Proving Temple's hypothesis for ¹Σ⁺, ³Σ⁺ and ³Π in BLiH⁷⁺ (line with spacings R and 3R/2, R = 0.8 bohr)

Two electrons move in the continuum around fixed nuclei: H, B and Li lie on a line in that order, with spacings R and 3R/2, where R = 0.8. In atomic units Ĥ = h₁ + h₂ + 1/r₁₂, with h = −∇²/2 − 1/r_H − 5/r_B − 3/r_Li. Energies omit the nuclear repulsion, 5/0.8 + 15/1.2 + 3/2 = 20.25. The point group is C∞v, of whose rotations about the z axis only multiples of 45° are used to sort the states. In each of the sectors ¹Σ⁺ (totally symmetric), ³Σ⁺ and ³Π (transforming like x), the levels are E₀ ≤ E₁ ≤ …, with each multiplet counted once. How much repulsion must a bound on E₁ keep for Temple's inequality to bound E₀?

Bounds are rounded outwards (lower ones and ρ down, upper ones up). Gaps and widths come from the printed numbers, and the gaps are rounded up.

For a normalized ψ of K symmetrized correlated Gaussians, λ = ⟨Ĥ⟩ is an upper bound and r = (Ĥ − λ)ψ is the residual. If λ < ρ ≤ E₁, then (Ĥ − E₀)(Ĥ − ρ) ≥ 0, which gives Temple's E₀ ≥ λ − ‖r‖²/(ρ − λ). Even with half its kinetic energy, h is certified to stay above −32. So with T the electrons' kinetic energy and any s > 0, Ĥ + c ≥ (T + s)/2 for c = 64 + s/2. Dividing the product by Ĥ + c discounts the residual's short wavelengths, and gives the weighted bound E₀ ≥ λ − μ(ρ + c)/(ρ − λ) for a certified μ ≥ 2⟨r|(T + s)⁻¹|r⟩. Both norms are rounded up far enough to cover the rounding of λ.

The states of h below −1.82 are counted by the eigenvalues above 1 of its Birman–Schwinger kernel. Expanding that in 1950 Sturmians, with a bound on the rest, shows that eigenvalue number 32 is at most 0.977, so there are only 31: 11×σ + 6×π + 3×δ + φ. Gaussian orbitals |i⟩ approximate those, and 4×σ + 2×π more, marked °, allow for correlation. Bounds on their residuals prove h ≥ Σ eᵢ|i⟩⟨i| − 1.82(1 − P), where P projects on all 39. These are the main ones used below, with their radius about the centre of charge, their mean inverse distance from each kind of centre (which shows where they sit) and their e:

orbital | √⟨r²⟩ | ⟨1/r_H⟩ | ⟨1/r_B⟩ | ⟨1/r_Li⟩ | e
1σ | 0.463 | 1.25 | 5.00 | 0.84 | −16.264
2σ | 0.930 | 0.57 | 1.02 | 2.91 | −9.298
3σ | 1.16 | 1.90 | 1.47 | 0.70 | −6.458
1π | 0.963 | 0.89 | 1.38 | 0.82 | −6.306
4σ | 1.1 | 0.72 | 1.37 | 1.30 | −5.525
2π | 1.4 | 0.70 | 0.85 | 0.96 | −4.307
5σ | 1.7 | 0.60 | 0.71 | 0.93 | −4.078
3π | 2.0 | 0.61 | 0.74 | 0.52 | −3.320
6σ | 2.1 | 0.82 | 0.76 | 0.52 | −3.200
4π | 2.0 | 0.61 | 0.59 | 0.63 | −2.681
5π | 2.7 | 0.43 | 0.50 | 0.53 | −2.424
10σ | 3.6 | 0.47 | 0.45 | 0.31 | −1.930
7π° | 1.6 | 0.69 | 1.14 | 1.28 | −0.922
8π° | 1.5 | 0.89 | 2.18 | 0.76 | −0.299
14σ° | 1.5 | 1.13 | 3.90 | 1.22 | 0.305

Without repulsion a configuration has its bare energy, the sum of its e. A state with an electron outside P is only known to lie above −16.264 − 1.82 = −18.084, a ceiling on every bound from these orbitals. Bazley's projection restores part of the repulsion: by Cauchy–Schwarz, 1/r₁₂ is at least the operator that is (Q r₁₂ Q)⁻¹ on a set Q of configurations and 0 elsewhere, so that replacement lowers every level. A bound is set either by an eigenvalue of the matrix inside Q or by something left outside. Q starts from the lowest two configurations. Each later step adds the lowest one outside if that holds the bound down, and otherwise the one that gains most at that step. The first few give a certificate: with their bare energies D on a diagonal and a rounded matrix M ≥ Q r₁₂ Q, completing squares in D + M⁻¹ − x leaves as many negative ones as there are eigenvalues below x. That is done with the exact M⁻¹ and shown rounded, without terms under 0.0005, and rounding M and x can leave it a little below the table's row for the same configurations. The conclusions use each table's last row, and not these short certificates. Each table also shows how far below λ the two bounds on E₀ fall with that ρ, rounded up.

¹Σ⁺ has 15·16/2 (σ⊗σ) + 8·9/2 (π⊗π) + 3·4/2 (δ⊗δ) + 1·2/2 (φ⊗φ) = 163 configurations. With K = 256 (57 s), λ = −29.5524849, ‖r‖² = 2.48, s = 20, c = 74 and μ = 1.67×10⁻⁶.

added to Q | its bare energy | ρ set by | ρ | ρ − λ | Temple gap | weighted gap
nothing |  | 1σ 2σ | −25.562 | 3.9904849 | 0.622 | 0.0000203
(1σ)² | −16.264 − 16.264 = −32.528 | 1σ 2σ | −25.562 | 3.9904849 | 0.622 | 0.0000203
1σ 2σ | −16.264 − 9.298 = −25.562 | Q's matrix | −24.693 | 4.8594849 | 0.511 | 0.0000170
1σ 4σ | −16.264 − 5.525 = −21.789 | Q's matrix | −24.670 | 4.8824849 | 0.508 | 0.0000169
1σ 5σ | −16.264 − 4.078 = −20.342 | Q's matrix | −24.653 | 4.8994849 | 0.507 | 0.0000169
1σ 3σ | −16.264 − 6.458 = −22.722 | Q's matrix | −24.647 | 4.9054849 | 0.506 | 0.0000169
(2σ)² | −9.298 − 9.298 = −18.596 | Q's matrix | −24.642 | 4.9104849 | 0.506 | 0.0000168
all 163 |  | Q's matrix | −24.595 | 4.9574849 | 0.501 | 0.0000167

Dropping the repulsion already gives ρ > λ. For the first three, with x = −24.671:

rows of M | rows of M⁻¹, to four decimals | diagonal of D + M⁻¹ − x
0.440  −0.068  −0.100 | 2.3542  0.1750  0.2394 | −5.5028
−0.068  1.165  −0.183 | 0.1750  0.8941  0.1621 | 0.0031
−0.100  −0.183  1.117 | 0.2394  0.1621  0.9433 | 3.8253

The quadratic form is about −5.503(v₁ − 0.032v₂ − 0.044v₃)² + 3.836(v₃ + 0.044v₂)² + 0.0011v₂². Outside Q nothing is below 1σ 3σ at −22.722, so E₁ ≥ −24.671, against the table's −24.670.

³Σ⁺ has 15·14/2 (σ⊗σ) + 8·7/2 (π⊗π) + 3·2/2 (δ⊗δ) = 136 configurations. With K = 256 (50 s), λ = −24.636255, ‖r‖² = 1.93, s = 20, c = 74 and μ = 6.32×10⁻⁶.

added to Q | its bare energy | ρ set by | ρ | ρ − λ | Temple gap | weighted gap
nothing |  | 1σ 3σ | −22.722 | 1.914255 | 1.01 | 0.000170
1σ 2σ | −16.264 − 9.298 = −25.562 | 1σ 3σ | −22.722 | 1.914255 | 1.01 | 0.000170
1σ 3σ | −16.264 − 6.458 = −22.722 | 1σ 4σ | −21.789 | 2.847255 | 0.678 | 0.000116
1σ 4σ | −16.264 − 5.525 = −21.789 | Q's matrix | −21.694 | 2.942255 | 0.656 | 0.000113
1σ 6σ | −16.264 − 3.200 = −19.464 | Q's matrix | −21.669 | 2.967255 | 0.651 | 0.000112
1σ 14σ° | −16.264 + 0.305 = −15.959 | Q's matrix | −21.658 | 2.978255 | 0.649 | 0.000112
1σ 10σ | −16.264 − 1.930 = −18.194 | Q's matrix | −21.644 | 2.992255 | 0.645 | 0.000111
all 136 |  | Q's matrix | −21.574 | 3.062255 | 0.631 | 0.000109

Dropping the repulsion already gives ρ > λ. For the first three, with x = −21.695:

rows of M | rows of M⁻¹, to four decimals | diagonal of D + M⁻¹ − x
1.191  −0.099  −0.160 | 0.8636  0.0900  0.1227 | −3.0034
−0.099  0.983  −0.024 | 0.0900  1.0272  0.0341 | 0.0002
−0.160  −0.024  1.144 | 0.1227  0.0341  0.8920 | 0.7980

The quadratic form is about −3.003(v₁ − 0.030v₂ − 0.041v₃)² + 0.803(v₃ + 0.047v₂)² + 0.0011v₂². Outside Q nothing is below 1σ 5σ at −20.342, so E₁ ≥ −21.695, against the table's −21.694.

³Π has 15·8 (σ⊗π) + 8·3 (π⊗δ) + 3·1 (δ⊗φ) = 147 configurations. With K = 256 (79 s), λ = −21.39054, ‖r‖² = 3.71, s = 20, c = 74 and μ = 3.70×10⁻⁵. This ψ also reaches ³Φ, which Bazley's bound puts above −18.116.

added to Q | its bare energy | ρ set by | ρ | ρ − λ | Temple gap | weighted gap
nothing |  | 1σ 2π | −20.571 | 0.81954 | 4.53 | 0.00242
1σ 1π | −16.264 − 6.306 = −22.570 | 1σ 2π | −20.571 | 0.81954 | 4.53 | 0.00242
1σ 2π | −16.264 − 4.307 = −20.571 | Q's matrix | −19.860 | 1.53054 | 2.43 | 0.00131
1σ 5π | −16.264 − 2.424 = −18.688 | Q's matrix | −19.838 | 1.55254 | 2.39 | 0.00130
1σ 7π° | −16.264 − 0.922 = −17.186 | Q's matrix | −19.818 | 1.57254 | 2.36 | 0.00128
1σ 8π° | −16.264 − 0.299 = −16.563 | Q's matrix | −19.814 | 1.57654 | 2.36 | 0.00128
1σ 4π | −16.264 − 2.681 = −18.945 | Q's matrix | −19.811 | 1.57954 | 2.35 | 0.00127
all 147 |  | Q's matrix | −19.797 | 1.59354 | 2.33 | 0.00126

Dropping the repulsion already gives ρ > λ. For the first three, with x = −19.839:

rows of M | rows of M⁻¹, to four decimals | diagonal of D + M⁻¹ − x
0.973  −0.145  −0.039 | 1.0459  0.1135  0.0320 | −1.6851
−0.145  1.442  −0.375 | 0.1135  0.7327  0.1071 | 0.0007
−0.039  −0.375  2.607 | 0.0320  0.1071  0.3995 | 1.5505

The quadratic form is about −1.685(v₁ − 0.067v₂ − 0.019v₃)² + 1.551(v₃ + 0.070v₂)² + 0.0007v₂². Outside Q nothing is below 1σ 3π at −19.584, so E₁ ≥ −19.839, against the table's −19.838.

Below, E₀ is enclosed by λ and the smallest gap. Separate Ritz calculations bound E₁ from above. The width of E₀'s enclosure is given relative to the ionization energy (the ion's ground energy, from a separate trial function, less this level's upper bound: −16.256 + 29.552 = 13.296 for ¹Σ⁺, −16.256 + 24.636 = 8.380 for ³Σ⁺, −16.256 + 21.390 = 5.134 for ³Π).

sector | leading configurations of E₀ → E₁ (uncertified) | E₀ | width | E₁ | E₁ − E₀
¹Σ⁺ | (1σ)² (98%) → 1σ 2σ (98%) | [−29.5525016, −29.5524849] | 0.00013% | [−24.595, −24.557] | [4.957, 4.996]
³Σ⁺ | 1σ 2σ (over 99%) → 1σ 3σ (98%) | [−24.636364, −24.636255] | 0.0013% | [−21.574, −21.537] | [3.062, 3.100]
³Π | 1σ 1π (98%) → 1σ 2π (97%) | [−21.39180, −21.39054] | 0.025% | [−19.797, −19.761] | [1.593, 1.631]

The second Ritz value of ψ's Gaussians, −24.552 in ¹Σ⁺, −21.526 in ³Σ⁺ and −19.757 in ³Π, is above E₁ and would be a false ρ. The lowest triplet is ³Σ⁺, as the same methods give ³Π ≥ −21.39180, ³Δ ≥ −19.203, ³Φ ≥ −18.116 and at least −18.084 in every other sector.